Error bounds on the spin population of Se in triplet SeS

SeS has a bond of 2.05 Å, with z pointing from Se to S. Ĥ is the Coulomb Hamiltonian of 12 electrons (38 more are frozen) in 8 orbitals: 10σ² 11σ² 12σ² 5π⁴ 6π² of Hartree–Fock (ROHF) in cc-pVTZ, and the virtual combination closest to the STO-3G space. Its rounded integrals define a finite-basis problem, not the continuum one. Energies are in mEh, with totals counted from E(ROHF) = −2797.430 Eh. The spin-averaged Fock levels are 10σ −1027 (53% on S), 11σ −785 (53% on Se), 12σ −486, 5π −441 (54% on S), 6π −184 (55% on Se) and 13σ 258 (51% on S). Percentages are uncertified weights of orbitals on atoms and, below, of vectors in excitations i → a of the ROHF determinant (only the largest are listed).

ψ is the lowest of 96 ³A₂ states (in C₂v), and A is the spin population of Se, n↑ − n↓ on that atom for the largest S_z. Operators are projected on these states. Atomic orbitals are the valence STO-3G functions, projected on the active orbitals and Löwdin-orthogonalized. Enclose ⟨A⟩ in ψ from the means E, a and standard deviations σ, Δ of Ĥ, A in trial states φ: Ritz vectors in the Hartree–Fock determinant's Krylov spaces. A sharp floor under the second level may be used. Bounds are rounded outwards. Widths are taken from the printed bounds; other table entries, intermediate steps and diagnostics use unrounded values.

As an exception, ratios quoted in the text come from the printed numbers. Bounds on sin θ are rounded up, and the worst-case cos θ down.

The one-electron matrix of n↑ has the rounded eigenvalues 0 (×4), 1 (×4). Filling the unrounded ones from either end with 7 up spins and 5 down spins gives A₋ = −1 ≤ A ≤ A₊ = 3. The determinant's Δ² = 0.863² is 66% 5π → 6π, 22% 12σ → 13σ and 12% 10σ → 13σ, and its σ² = 213² is 45% 12σ 5π → 6π 13σ, 18% 12σ² → 13σ² and 12% 5π² → 6π². The second ³A₂ level (98% 5π → 6π), rounded down, is β = 57. A verified Cholesky factorization of Ĥ − β plus a rank-one term proves that only ψ lies below it (this step needs the whole matrix, and is not timed below).

Write ψ = φ cos θ + χ sin θ, with χ ⊥ φ. Any admixture of levels above β adds to the spread of φ's energy, so (Temple, Eckart) tan θ ≤ σ/(β − E), which for Krylov 2 is 84.76/(57 + 39.5): at worst, sin θ = 0.6600 and cos θ = 0.7512. If B ⪰ 0 has mean b in φ, Cauchy–Schwarz gives ⟨B⟩ ≥ ⟨ψ|B|φ⟩²/b ≥ (b cos θ − Δ sin θ)²/b for a positive bracket (Weinhold). Here a = 1.093 and Δ = 0.8605. For B = A + 1 the bracket is 2.093×0.7512 − 0.8605×0.6600 = 1.004, so ⟨A⟩ ≥ −1 + 1.004²/2.093 ≈ −0.52. For B = 3 − A the bracket is 1.907×0.7512 − 0.8605×0.6600 = 0.865, so ⟨A⟩ ≤ 3 − 0.865²/1.907 ≈ 2.61.

The same steps for each trial state, with the milliseconds taken to find it, give:
φ | dimension | ms | E | σ | a | Δ | sin θ ≤ | lower | upper
ROHF | 1 | <0.1 | 0.0 | 213 | 1.095 | 0.863 | 0.966 | A₋ | A₊
Krylov 2 | 2 | 0.2 | −39.5 | 84.8 | 1.093 | 0.860 | 0.660 | −0.52 | 2.61
Krylov 4 | 4 | 0.3 | −46.1 | 21.2 | 1.081 | 0.826 | 0.202 | 0.68 | 1.48
Krylov 6 | 6 | 0.4 | −46.8 | 7.98 | 1.063 | 0.801 | 0.0767 | 0.93 | 1.20
Krylov 8 | 8 | 0.5 | −46.9 | 1.82 | 1.056 | 0.798 | 0.0175 | 1.028 | 1.085
Krylov 12 | 12 | 0.6 | −46.9 | 0.197 | 1.0480 | 0.799 | 0.00190 | 1.0450 | 1.0511
Krylov 16 | 16 | 0.8 | −46.9 | 0.00394 | 1.04801 | 0.799 | 3.80×10⁻⁵ | 1.04795 | 1.04808

The ROHF value, 1.094746, is first excluded by Krylov 8, and Krylov 16 proves that correlation in this space lowers ⟨A⟩ by 0.04666 to 0.04680. ⟨A⟩ is positive, as Krylov 4 is the first to prove. The width at Krylov 16 is 0.28% of 0.0467, the distance from ROHF's 1.0947 to the uncertified true 1.0480.

Diagonalization (uncertified) gives E₀ = −46.89 and ⟨A⟩ = 1.048013, and locates the slack. For some of the trial states, the table compares the bound on sin θ that an exact E₀ would allow with the true value, and then shows what the error χ is made of and how much it changes ⟨A⟩:
φ | E − E₀ | Eckart's √((E − E₀)/(β − E₀)) | true sin θ | χ | unsigned cosine of χ and (A − a)φ | linear term, sin 2θ ⟨χ, Aφ⟩ | ⟨A⟩ − a
Krylov 2 | 7.4 | 0.27 | 0.12 | 79% doubles | 0.24 | −0.047 | −0.045
Krylov 4 | 0.80 | 0.088 | 0.051 | 71% doubles | 0.40 | −0.034 | −0.033
Krylov 6 | 0.076 | 0.028 | 0.014 | 71% singles | 0.67 | −0.015 | −0.015
Krylov 8 | 0.0094 | 0.0095 | 0.0067 | 88% singles | 0.78 | −0.0085 | −0.0085
Krylov 12 | 3.7×10⁻⁵ | 0.00060 | 0.00023 | 66% doubles | 0.092 | −3.4×10⁻⁵ | −3.4×10⁻⁵

At Krylov 4, the bound on sin θ is 4.0 times the truth: it allows for an error only 104 above E₀, while the root-mean-square excitation is 417.

With Krylov 16's sin θ ≤ 3.80×10⁻⁵, other observables are bounded too:
observable | range | ROHF | a | Δ | lower | upper
valence population of Se, the number of electrons in its atomic orbitals | [4, 8] | 5.9214 | 5.94870 | 0.763 | 5.94863 | 5.94876
dipole moment μ_z, Σqz over all charges q, about the centre of nuclear charge (in D) | [−24.6, 25.3] | −0.8674 | −0.5901 | 7.03 | −0.5907 | −0.5896

Varying Se–S, with new orbitals, Krylov 16 gives:
Se–S | β − E | σ | sin θ ≤ | range | a | Δ | lower | upper
1.80 Å | 166 | 0.00115 | 6.96×10⁻⁶ | [−1, 3] | 1.053648 | 0.819 | 1.053636 | 1.053660
2.05 Å | 104 | 0.00394 | 3.80×10⁻⁵ | [−1, 3] | 1.04801 | 0.799 | 1.04795 | 1.04808
2.40 Å | 51 | 0.0453 | 0.000886 | [−1, 3] | 0.9796 | 0.755 | 0.9783 | 0.9810
2.80 Å | 19 | 0.140 | 0.00737 | [−1, 3] | 0.989 | 0.659 | 0.979 | 0.999
3.30 Å | 3 | 0.612 | 0.174 | [−1, 3] | 0.99 | 0.405 | 0.78 | 1.19

So ⟨A⟩ falls at each step up to 2.40 Å.